Classical Heisenberg spins on the pyrochlore lattice, with J₁, J₂, J₃, J₃′ and J₄

The infinite pyrochlore lattice has sites (0,0,0), (1,1,0), (1,0,1), (0,1,1), repeated with periods (2,2,0), (2,0,2) and (0,2,2), with metric R² = x² + y² + z². Each site has a classical unit vector S in three dimensions, and H = Σ J Sᵢ·Sⱼ, counting each pair once, with couplings labelled by symmetry class.

class | R² | example | pairs per site
1 | 2 | (0,0,0) to (1,1,0) | 3
2 | 6 | (0,0,0) to (2,−1,1) | 6
3 | 8 | (0,0,0) to (−2,2,0), no site at its midpoint | 3
3′ | 8 | (0,0,0) to (2,2,0), a site at its midpoint | 3
4 | 10 | (0,0,0) to (−3,1,0) | 6

Bound the ground-state energy per site, E₀, for (J₁, J₂, J₃, J₃′, J₄) = (6, −1, 2, 2, −1), (3, 1, 1, 1, 1), (10, 1, 6, 1, 1) and (−20, −14, 11, 9, 4).

Decimal bounds are rounded outwards (lower ones down, upper ones up). The field that saturates the spins is rounded up, and gaps come from the printed bounds.

The Luttinger–Tisza method relaxes |S| = 1 on every site to ⟨|S|²⟩ = 1 on average. The energy is then a quadratic form in Fourier modes, so E₀ ≥ min λ(k), where λ is the lowest eigenvalue of Λ = ½ Σ J e^(ik·r), summed over the separations r from one sublattice to another. Here k·r = ux + vy + wz, and the sublattices are those of (0,0,0), (0,1,1), (1,0,1) and (1,1,0). The nonzero upper entries are
Λ₁₁ = J₃(cos(2u−2w) + cos(2u−2v) + cos(2v−2w)) + J₃′(cos(2u+2v) + cos(2u+2w) + cos(2v+2w))
Λ₁₂ = J₁ cos(v+w) + J₂(cos(2u+v−w) + cos(2u−v+w)) + J₄(cos(3v−w) + cos(v−3w))
Λ₁₃ = J₁ cos(u+w) + J₂(cos(u+2v−w) + cos(u−2v−w)) + J₄(cos(3u−w) + cos(u−3w))
Λ₁₄ = J₁ cos(u+v) + J₂(cos(u−v+2w) + cos(u−v−2w)) + J₄(cos(3u−v) + cos(u−3v))
Λ₂₂ = J₃(cos(2u+2v) + cos(2u+2w) + cos(2v−2w)) + J₃′(cos(2u−2w) + cos(2u−2v) + cos(2v+2w))
Λ₂₃ = J₁ cos(u−v) + J₂(cos(u+v+2w) + cos(u+v−2w)) + J₄(cos(3u+v) + cos(u+3v))
Λ₂₄ = J₁ cos(u−w) + J₂(cos(u+2v+w) + cos(u−2v+w)) + J₄(cos(3u+w) + cos(u+3w))
Λ₃₃ = J₃(cos(2u+2v) + cos(2u−2w) + cos(2v+2w)) + J₃′(cos(2u+2w) + cos(2u−2v) + cos(2v−2w))
Λ₃₄ = J₁ cos(v−w) + J₂(cos(2u+v+w) + cos(2u−v−w)) + J₄(cos(3v+w) + cos(v+3w))
Λ₄₄ = J₃(cos(2u+2w) + cos(2u−2v) + cos(2v+2w)) + J₃′(cos(2u+2v) + cos(2u−2w) + cos(2v−2w))

Symmetric points of the zone, with some exact eigenvalues, are:
k₁ = (0°, 0°, 0°): 3J₃ + 3J₃′ − J₁ − 2J₂ − 2J₄ (×3), 3J₁ + 6J₂ + 3J₃ + 3J₃′ + 6J₄
k₂ = (90°, 0°, 0°): 2J₂ − J₁ − J₃ − J₃′ − 2J₄ (×2), J₁ − 2J₂ − J₃ − J₃′ + 2J₄ (×2)
k₃ = (90°, 45°, 0°): J₁ − 2J₂ − J₃ − J₃′ (×2), 2J₂ − J₁ − J₃ − J₃′ (×2)
k₄ = (45°, 45°, 45°): 2J₁ − J₃ + J₃′ − 4J₄, 3J₃ − 3J₃′, J₃′ + 2J₄ − J₁ − J₃ (×2)

For (6, −1, 2, 2, −1), in terms of each class's mean C = ⟨Sᵢ·Sⱼ⟩, the energy per site is E = 18C₁ − 6C₂ + 6C₃ + 6C₃′ − 6C₄ ≥ −42. A squared sum of the spins a, b, c, … of a cluster is never negative, and averaging it over the cluster's symmetry images constrains these means. Brackets give the classes of its pairs. Elaborate squares can do better than simple ones, but are listed only where they match the best bound from λ.
On the regular tetrahedron a (0,0,0), b (1,1,0), c (1,0,1), d (0,1,1) [all pairs in class 1], ⟨|a + b + c + d|²⟩ = 4 + 12C₁, so L₁ = 1 + 3C₁ ≥ 0.
On the 6-site cluster a (1,1,0), b (2,2,0), c (1,0,1), d (0,1,1), e (2,0,2), f (0,2,2) [ab, ac, ad, cd, ce, df in class 1; ae, af, bc, bd, cf, de in 2; be, bf, ef in 3], ⟨|a − b + c + d − e − f|²⟩ = 6 − 12C₂ + 6C₃, so L₂ = 1 − 2C₂ + C₃ ≥ 0.
On the regular tetrahedron a (0,0,0), b (2,2,0), c (2,0,2), d (0,2,2) [bc, bd, cd in 3; ab, ac, ad in 3′], ⟨|a + b + c + d|²⟩ = 4 + 6C₃ + 6C₃′, so L₃ = 2 + 3C₃ + 3C₃′ ≥ 0.
On a (3,0,−1), b (3,−1,0), c (0,0,0), d (2,2,0), e (2,0,2) [ab in 1; ad, be in 2; de in 3; cd, ce in 3′; ac, ae, bc, bd in 4], L₄ = ⟨|c + d + e − a − b|²⟩ = 5 + 2C₁ − 4C₂ + 2C₃ + 4C₃′ − 8C₄ ≥ 0. So E + 51/4 = (11/2)L₁ + (3/2)L₂ + L₃ + (3/4)L₄ ≥ 0.
In floating point, λ = 10, −10, −12, −8 at the symmetric points. The least found is −12, at k₃. A grid of N steps along each reciprocal period misses at most B(2π/N)²/8, where B sums bounds on Λ's second derivatives in those phases. With B = 87/2, the grids N = 8, 64, 8192 (refined only where needed, in interval arithmetic) each have the least λ = −12, and so prove E₀ ≥ −15.4, −12.053, −12.0001, in 2 s.
Coplanar spins at azimuth k·r + φ on the site at r (one φ for each sublattice), with k = (0°, 90°, 45°), φ = (0°, 45°, 135°, −90°), all at polar angle 90° (as whenever none is given), have C = (−1/3, 1/3, −1/3, −1/3, 0) and E = −12. So −12.0001 ≤ E₀ ≤ −12. Relative to the size of the upper bound, the gaps were 250% (bonds), 6.3% (squares) and 0.00083% (Luttinger–Tisza, all from the grid and rounding). The lower bound used only ⟨|S|²⟩ = 1, so it holds for every mode. The uniform mode has eigenvalue 18, so at magnetization M, E ≥ −12.0001 + 30.0001M², and a field h ≥ 60.01, which adds −hM, saturates the spins.

For (3, 1, 1, 1, 1), E = 9C₁ + 6C₂ + 3C₃ + 3C₃′ + 6C₄ ≥ −27.
On a (3,0,−1), b (3,−1,0), c (0,0,0), d (1,1,0), e (2,2,0), f (1,0,1), g (2,0,2) [ab, cd, cf, de, df, fg in 1; ad, ae, bf, bg, dg, ef in 2; af, bd, eg in 3; ce, cg in 3′; ac, ag, bc, be in 4], ⟨|a + b + 2c + d + e + f + g|²⟩ = 10 + 16C₁ + 12C₂ + 6C₃ + 8C₃′ + 12C₄, so L₅ = 5 + 8C₁ + 6C₂ + 3C₃ + 4C₃′ + 6C₄ ≥ 0.
On a (3,−1,0), b (4,0,0), c (1,1,0), d (2,2,0), e (2,−1,1), f (1,0,1), g (4,1,1), k (3,2,1) [ab, ae, bg, cd, cf, dk, ef, gk in 1; af, ag, be, bk, ce, ck, df, dg in 2; ac, bd, eg, fk in 3; ad, ak, bc, bf, cg, de, ek, fg in 4], ⟨|a + b + c + d + e + f + g + k|²⟩ = 8 + 16C₁ + 16C₂ + 8C₃ + 16C₄, so L₆ = 1 + 2C₁ + 2C₂ + C₃ + 2C₄ ≥ 0. So E + 5 = (1/2)L₁ + (3/4)L₅ + (3/4)L₆ ≥ 0.
Here λ = −1, −5, −3, −1 at the symmetric points. The least found is −5, at k₂.
Coplanar spins with k = (90°, 0°, 0°), φ = (0°, 180°, 180°, 0°) have C = (−1/3, 1/3, −1/3, −1/3, −1/3) and E = −5. So E₀ = −5. The gaps were 440% (bonds) and 0 (squares).

For (10, 1, 6, 1, 1), E = 30C₁ + 6C₂ + 18C₃ + 3C₃′ + 6C₄ ≥ −63.
On the sites of L₃, L₇ = ⟨|a + 2b + 2c + 2d|²⟩ = 13 + 24C₃ + 12C₃′ ≥ 0.
On the octahedron a (2,1,−1), b (1,2,−1), c (0,0,0), d (2,2,0), e (1,0,1), f (0,1,1) [ab, ad, bd, ce, cf, ef in 1; ac, ae, bc, bf, de, df in 2; af, be, cd in 3′], ⟨|a + b − c + d − e − f|²⟩ = 6 + 12C₁ − 12C₂ − 6C₃′, so L₈ = 1 + 2C₁ − 2C₂ − C₃′ ≥ 0.
On a (1,1,0), b (2,2,0), c (1,0,1), d (0,1,1), e (3,2,1), f (2,3,1), g (2,0,2), k (3,1,2), l (2,1,3) [ab, ac, ad, be, bf, cd, cg, ef, ek, gk, gl, kl in 1; ae, af, ag, bc, bd, bk, ck, cl, dg, eg, el, fk in 2; ak, bg, ce, df, dl, fl in 3; al, bl, cf, de, dk, fg in 4], ⟨|a + b + c + 3d + e + 3f + g + k + 3l|²⟩ = 33 + 48C₁ + 48C₂ + 60C₃ + 36C₄, so L₉ = 11 + 16C₁ + 16C₂ + 20C₃ + 12C₄ ≥ 0. So E + 35/2 = (20/3)L₁ + (1/3)L₇ + L₈ + (1/2)L₉ ≥ 0.
Here λ = 7, −17, −15, −13 at the symmetric points. The least found is −35/2, at k = (90°, 20.7°, 20.7°). The eigenvector there would need |S|² = (0, 0, 2, 2) on the sublattices.
Coplanar spins with k = (90°, 0°, 0°), φ = (0°, 180°, 180°, 0°) have C = (−1/3, 1/3, −1/3, −1/3, −1/3) and E = −17. So −35/2 ≤ E₀ ≤ −17. The gaps were 271% (bonds) and 2.9% (squares).

For (−20, −14, 11, 9, 4), E = −60C₁ − 84C₂ + 33C₃ + 27C₃′ + 24C₄ ≥ −228.
On the rectangle a (2,1,−1), b (0,0,0), c (2,2,0), d (0,1,1) [ac, bd in 1; ab, cd in 2; ad, bc in 3′], ⟨|a − b − c + d|²⟩ = 4 − 4C₁ − 4C₂ + 4C₃′, so L₁₀ = 1 − C₁ − C₂ + C₃′ ≥ 0.
On the tetrahedron a (3,−1,0), b (2,2,0), c (1,0,1), d (4,1,1) [ac, ad, bc, bd in 2; ab, cd in 4], ⟨|a + b − c − d|²⟩ = 4 − 8C₂ + 4C₄, so L₁₁ = 1 − 2C₂ + C₄ ≥ 0.
On a (3,−1,0), b (4,0,0), c (1,1,0), d (2,2,0), e (2,0,2), f (3,1,2) [ab, cd, ef in 1; ae, bf, ce, df in 2; ac, af, bd, be, cf, de in 3; ad, bc in 4], ⟨|b + d + e − a − c − f|²⟩ = 6 − 6C₁ − 8C₂ + 12C₃ − 4C₄, so L₁₂ = 3 − 3C₁ − 4C₂ + 6C₃ − 2C₄ ≥ 0.
On a (0,0,0), b (1,1,0), c (2,2,0), d (1,0,1), e (2,0,2), f (0,2,2) [ab, ad, bc, bd, de in 1; be, bf, cd, df in 2; ce, cf, ef in 3; ac, ae, af in 3′], ⟨|a − b + c − d + e + f|²⟩ = 6 − 6C₁ − 8C₂ + 6C₃ + 6C₃′, so L₁₃ = 3 − 3C₁ − 4C₂ + 3C₃ + 3C₃′ ≥ 0.
On a (2,1,−1), b (3,−1,0), c (0,0,0), d (2,2,0), e (1,0,1) [ad, ce in 1; ab, ac, ae, be, de in 2; cd in 3′; bc, bd in 4], L₁₄ = ⟨|b + c + d − a − e|²⟩ = 5 − 4C₁ − 6C₂ + 2C₃′ + 4C₄ ≥ 0. So E + 415/6 = 9L₁₀ + (2/3)L₁₁ + (16/3)L₁₂ + (1/3)L₁₃ + (17/2)L₁₄ ≥ 0.
Here λ = −60, −36, −28, −58 at the symmetric points. The least found is −63.8439, at k = (24.1°, 24.1°, 24.1°). With B = 267, the grids N = 8, 64, 8192 have the least λ = −63.7947, −63.8435, −63.8439, and so prove E₀ ≥ −84.4, −64.17, −63.8440, in 9 s. The eigenvector there would need |S|² = (0.781, 1.073, 1.073, 1.073) on the sublattices.
Coplanar spins with k = (22.2°, 22.2°, 22.2°), φ = (0°, 0°, 0°, 0°) have C = (0.857236, 0.612472, 0.510471, 0.510471, 0.367708) and E ≤ −63.4285. So −63.8440 ≤ E₀ ≤ −63.4285. The gaps were 259% (bonds), 9.0% (squares) and 0.66% (Luttinger–Tisza).